A sum of squares for a Heisenberg magnet on a graph of eight sites and eight bonds

Site i has spin sᵢ and spin vector Sᵢ (ħ = 1). Enclose the lowest eigenvalue E₀ of
  (a) H = 2S₁·S₂ + S₂·S₃ + S₂·S₄ + S₃·S₅ + S₄·S₆ + S₅·S₇ + S₆·S₇ + 2S₆·S₈, with all spins 1/2
  (b) H = 2S₁·S₂ − S₂·S₃ + S₂·S₄ − S₃·S₅ + S₄·S₆ − S₅·S₇ − S₆·S₇ + 2S₆·S₈, with all spins 1/2

Bounds are rounded outwards (lower ones down, upper ones up). Percentages come from the rounded numbers as printed.

(a) The aim is to write the energy as a constant plus squares A†A, whose means cannot be negative. Write [i j] for 4Sᵢ·Sⱼ. For spins ½, [i j]² = 3 − 2[i j] and [i j][j k] + [j k][i j] = 2[i k]. H is unchanged by the site permutation (1 8)(2 6)(3 7). Average the ground state over the group that this generates, and write ≃ between operators that then have equal means. Let K = 4H ≃ 4[1 2] + 2[2 3] + 2[2 4] + 2[3 5], and take
  A₁ = 4 + [3 5] + [5 7]
    A₁² = 22 + 6[3 5] + 6[5 7] + 2[3 7] ≃ 22 + 12[3 5] + 2[3 7]
  A₂ = 7 + 2[1 2] + [2 3] + [2 4]
    A₂² = 67 + 20[1 2] + 12[2 3] + 12[2 4] + 4[1 3] + 4[1 4] + 2[3 4]
  A₃ = 2[1 3] + [2 3] − [3 4]
    A₃² = 18 − 8[1 3] + 4[1 2] − 4[1 4] − 2[2 3] − 2[2 4] − 2[3 4]
Let W = 12A₁² + 13A₂² + 6A₃², and compare it with the energy term by term:
operator | coefficient in W | in 72K
[1 2] | 13·20 + 6·4 = 284 | 288
[2 3] | 13·12 + 6·(−2) = 144 | 144
[2 4] | 13·12 + 6·(−2) = 144 | 144
[3 5] | 12·12 = 144 | 144
[3 7] | 12·2 = 24 | 0
[1 3] | 13·4 + 6·(−8) = 4 | 0
[1 4] | 13·4 + 6·(−4) = 28 | 0
[3 4] | 13·2 + 6·(−2) = 14 | 0
1 | 12·22 + 13·67 + 6·18 = 1243 | 0
So 72K ≃ W − 1243 + 4[1 2] − 24[3 7] − 4[1 3] − 28[1 4] − 14[3 4]. As ⟨W⟩ ≥ 0 and each bracket is −3 or 1, 4E₀ ≥ (−1243 − 12 − 24 − 4 − 28 − 14)/72 = −1325/72 ≥ −18.4028.

For an upper bound, take the state with
  S₂ and S₁ + S₄ (spin 1) coupled to spin 1/2 up, with scalar product −1 and ⟨S₁ᶻ⟩ = ⟨S₄ᶻ⟩ = 1/3, ⟨S₂ᶻ⟩ = −1/6
  S₃ + S₇ (spin 1) and S₅ coupled to spin 1/2 up, with scalar product −1 and ⟨S₃ᶻ⟩ = ⟨S₇ᶻ⟩ = 1/3, ⟨S₅ᶻ⟩ = −1/6
  the singlet S₆·S₈ = −3/4
In a group of sites at its largest spin p, Sᵢ acts as sᵢ/p times the group's spin, and an inner bond gives sᵢsⱼ. The moments follow from a rule: if spins p and q are coupled to total spin S with Sᶻ = S, the first has the mean z component [S(S+1) + p(p+1) − q(q+1)]/(2S + 2). A bond between separate factors of the state gives ⟨Sᵢᶻ⟩⟨Sⱼᶻ⟩. This gives ⟨H⟩ = 2·(−1/2) + (−1/6)·(1/3) − 1/2 − 1/2 − 1/2 + 2·(−3/4) = −73/18 ≤ −4.0555.

Hence −4.6007 ≤ E₀ ≤ −4.0555, a gap of 13% of the trial energy's depth below the spectrum's mean (at 0). Numerically (uncertified) E₀ ≈ −4.4712, so the upper bound has 76% of the slack.

(b) Average as before. Let K = 4H ≃ 4[1 2] − 2[2 3] + 2[2 4] − 2[3 5], and take
  A₁ = 11 + 2[4 6] + 3[6 8]
    A₁² = 160 + 36[4 6] + 48[6 8] + 12[4 8] ≃ 160 + 36[2 4] + 48[1 2] + 12[1 4]
  A₂ = 5[1 3] + 11[2 3] + [3 4]
    A₂² = 441 − 50[1 3] + 110[1 2] + 10[1 4] − 242[2 3] + 22[2 4] − 2[3 4]
  A₃ = 6 + 2[1 2] + [1 3]
    A₃² = 51 + 16[1 2] + 10[1 3] + 4[2 3]
Let W = 6A₁² + A₂² + 5A₃²:
operator | in W | in 120K
[1 2] | 6·48 + 110 + 5·16 = 478 | 480
[2 3] | −242 + 5·4 = −222 | −240
[2 4] | 6·36 + 22 = 238 | 240
[3 5] | 0 | −240
[1 4] | 6·12 + 10 = 82 | 0
[1 3] | −50 + 5·10 = 0 | 0
[3 4] | −2 | 0
1 | 6·160 + 441 + 5·51 = 1656 | 0
So 120K ≃ W − 1656 + 2[1 2] − 18[2 3] + 2[2 4] − 240[3 5] − 82[1 4] + 2[3 4]. Thus 4E₀ ≥ (−1656 − 6 − 18 − 6 − 240 − 82 − 6)/120 = −1007/60 ≥ −16.7834.

For an upper bound, take the state with
  S₁ + S₄ (spin 1) and S₂ coupled to spin 1/2 down, with scalar product −1 and ⟨S₁ᶻ⟩ = ⟨S₄ᶻ⟩ = −1/3, ⟨S₂ᶻ⟩ = 1/6
  the singlet S₆·S₈ = −3/4
  S₃ᶻ = S₅ᶻ = S₇ᶻ = 1/2
This gives ⟨H⟩ = 2·(−1/2) − (1/6)·(1/2) − 1/2 − (1/2)·(1/2) − (1/2)·(1/2) + 2·(−3/4) = −43/12 ≤ −3.5833.

Hence −4.1959 ≤ E₀ ≤ −3.5833, a gap of 17% of the trial energy's depth below the spectrum's mean (at 0). Numerically E₀ ≈ −3.9981, so the upper bound has 68% of the slack.